27 free fermions in a floor plan of eleven rectangles

· · A · ·
· B C D E
F G H I J
K · · · ·

The lettered columns are 2, 2, 3, 1 and 2 wide, and the rows, from the top, 2, 2, 3 and 3 high. Spinless fermions fill the lowest 27 levels λₙ of the continuum −∇² in their union, which has hard walls. Bound each level and the total energy. What would spin change?

Bounds are rounded outwards (lower ones down, upper ones up). Gaps and percentages come from the printed bounds.

With area 58, the Li–Yau bound on the sum is 2π×27²/58 ≥ 78.97. Cutting the region into rectangles, and freeing each side that isn't entirely wall, lowers every level. A rectangle's levels are π² times the sum of (half-waves/length)² along x and y:

piece | size | hard on | levels/π²
A | 3×2 | left, right, top | (1/3)² + (1/4)² = 25/144; (2/3)² + (1/4)² = 73/144; too high: (1/3)² + (3/4)² = 97/144
BCDEGHIJ | 8×5 | right, bottom | (1/16)² + (1/10)² = 89/6400; (3/16)² + (1/10)² = 289/6400; (1/16)² + (3/10)² = 601/6400; (5/16)² + (1/10)² = 689/6400; (3/16)² + (3/10)² = 801/6400; (5/16)² + (3/10)² = 1201/6400; (7/16)² + (1/10)² = 1289/6400; (1/16)² + (1/2)² = 65/256; (7/16)² + (3/10)² = 1801/6400; (3/16)² + (1/2)² = 73/256; (9/16)² + (1/10)² = 2089/6400; (5/16)² + (1/2)² = 89/256; (9/16)² + (3/10)² = 2601/6400; (7/16)² + (1/2)² = 113/256; (11/16)² + (1/10)² = 3089/6400; (1/16)² + (7/10)² = 3161/6400; (3/16)² + (7/10)² = 3361/6400; (11/16)² + (3/10)² = 3601/6400; (9/16)² + (1/2)² = 145/256; (5/16)² + (7/10)² = 3761/6400; too high: (13/16)² + (1/10)² = 4289/6400
F | 2×3 | left, top | (1/4)² + (1/6)² = 13/144; (1/4)² + (1/2)² = 5/16; (3/4)² + (1/6)² = 85/144; too high: (1/4)² + (5/6)² = 109/144
K | 2×3 | left, right, bottom | (1/2)² + (1/6)² = 5/18; (1/2)² + (1/2)² = 1/2; too high: (1/2)² + (5/6)² = 17/18

Hard partitions raise every level:

piece | size | levels/π²
A | 3×2 | (1/3)² + (1/2)² = 13/36; (2/3)² + (1/2)² = 25/36; too high: (1/3)² + 1 = 10/9
BCDEGHIJ | 8×5 | (1/8)² + (1/5)² = 89/1600; (1/4)² + (1/5)² = 41/400; (1/8)² + (2/5)² = 281/1600; (3/8)² + (1/5)² = 289/1600; (1/4)² + (2/5)² = 89/400; (1/2)² + (1/5)² = 29/100; (3/8)² + (2/5)² = 481/1600; (1/8)² + (3/5)² = 601/1600; (1/2)² + (2/5)² = 41/100; (1/4)² + (3/5)² = 169/400; (5/8)² + (1/5)² = 689/1600; (3/8)² + (3/5)² = 801/1600; (5/8)² + (2/5)² = 881/1600; (3/4)² + (1/5)² = 241/400; (1/2)² + (3/5)² = 61/100; (1/8)² + (4/5)² = 1049/1600; (1/4)² + (4/5)² = 281/400; (3/4)² + (2/5)² = 289/400; (5/8)² + (3/5)² = 1201/1600; (3/8)² + (4/5)² = 1249/1600; (7/8)² + (1/5)² = 1289/1600; too high: (1/2)² + (4/5)² = 89/100
FK | 2×6 | (1/2)² + (1/6)² = 5/18; (1/2)² + (1/3)² = 13/36; (1/2)² + (1/2)² = 1/2; (1/2)² + (2/3)² = 25/36; too high: (1/2)² + (5/6)² = 17/18

Crouzeix–Raviart levels μₙ on triangles of diameter at most h give 1/λₙ ≤ 1/μₙ + (0.1893h)² (Liu). This proves λ₃₁ ≥ 8.47, which lets the Lehmann–Goerisch method turn 30 piecewise polynomial Ritz functions into lower bounds. Level by level, there are four lower bounds and two upper ones:

n | ≥ cut | ≥ enclosing 10×10 box | ≥ Liu | ≥ Lehmann | ≤ Ritz | ≤ partitioned
1 | 0.137 | 0.197 | 0.473 | 0.47590 | 0.47591 | 0.549
2 | 0.445 | 0.493 | 0.915 | 0.91959 | 0.91960 | 1.012
3 | 0.891 | 0.493 | 1.260 | 1.26951 | 1.26952 | 1.734
4 | 0.926 | 0.789 | 1.538 | 1.54902 | 1.54903 | 1.783
5 | 1.062 | 0.986 | 1.896 | 1.91051 | 1.91053 | 2.196
6 | 1.235 | 0.986 | 2.095 | 2.10853 | 2.10854 | 2.742
7 | 1.713 | 1.283 | 2.340 | 2.35623 | 2.35624 | 2.863
8 | 1.852 | 1.283 | 2.713 | 2.73988 | 2.73990 | 2.968
9 | 1.987 | 1.677 | 2.945 | 2.96810 | 2.96811 | 3.565
10 | 2.505 | 1.677 | 3.166 | 3.19344 | 3.19346 | 3.565
11 | 2.741 | 1.776 | 3.607 | 3.64426 | 3.64427 | 3.708
12 | 2.777 | 1.973 | 3.730 | 3.77966 | 3.77969 | 4.047
13 | 2.814 | 1.973 | 3.902 | 3.94495 | 3.94497 | 4.170
14 | 3.084 | 2.467 | 4.091 | 4.13763 | 4.13765 | 4.251
15 | 3.221 | 2.467 | 4.372 | 4.43099 | 4.43103 | 4.935
16 | 3.431 | 2.566 | 4.598 | 4.65386 | 4.65392 | 4.941
17 | 4.011 | 2.566 | 5.061 | 5.13057 | 5.13064 | 5.435
18 | 4.356 | 2.862 | 5.094 | 5.16816 | 5.16824 | 5.947
19 | 4.763 | 2.862 | 5.531 | 5.61727 | 5.61733 | 6.021
20 | 4.874 | 3.158 | 5.609 | 5.69705 | 5.69716 | 6.471
21 | 4.934 | 3.355 | 5.958 | 6.04581 | 6.04610 | 6.854
22 | 5.003 | 3.355 | 6.175 | 6.27493 | 6.27529 | 6.854
23 | 5.183 | 3.651 | 6.458 | 6.57267 | 6.57287 | 6.934
24 | 5.553 | 3.651 | 6.724 | 6.84890 | 6.84984 | 7.131
25 | 5.590 | 3.947 | 6.936 | 7.05833 | 7.05957 | 7.409
26 | 5.799 | 3.947 | 7.171 | 7.31523 | 7.31603 | 7.705
27 | 5.825 | 4.046 | 7.234 | 7.37111 | 7.37218 | 7.952

Below, bracketing sums the cut and partitioned columns, and the finer Liu row and the last row sum theirs. The other rows are separate runs. Rows with a polynomial degree use Lehmann–Goerisch and Ritz, on meshes that are plain or graded towards the re-entrant corners. Liu's totals are compared with the last upper bound.

method | size | total ≥ | total ≤ | gap/upper | time
bracketing | 4 and 3 pieces | 86 | 124 | 31% | –
Liu, h = 0.90 | 518 edges | 92.96 | – | 18% | 0.1 s
Liu, h = 0.23 | 8696 edges | 111.5 | – | 1.5% | 1.9 s
degree 2 | 151 functions | no bound, as Ritz value 30 is 9.746 | 121.8 | – | 20 ms
degree 3 | 364 functions | 106.2 | 114.0 | 6.8% | 80 ms
degree 3, graded | 772 functions | 109.0 | 113.7 | 4.1% | 0.2 s
degree 5, graded | 3386 functions | 113.1820 | 113.1877 | 0.0050% | 0.6 s

With spin ½, the 27 particles can share orbitals.

up, down | lower | upper | share of the polarized energy
26, 1 | 106.28 | 106.30 | 94%
25, 2 | 99.891 | 99.895 | 88%
24, 3 | 94.102 | 94.105 | 83%
23, 4 | 88.802 | 88.805 | 78%
22, 5 | 84.140 | 84.142 | 74%
21, 6 | 79.973 | 79.975 | 71%
20, 7 | 76.284 | 76.286 | 67%
19, 8 | 73.327 | 73.328 | 65%
18, 9 | 70.678 | 70.679 | 62%
17, 10 | 68.703 | 68.704 | 61%
16, 11 | 67.217 | 67.218 | 59%
15, 12 | 66.342 | 66.344 | 59%
14, 13 | 65.856 | 65.858 | 58%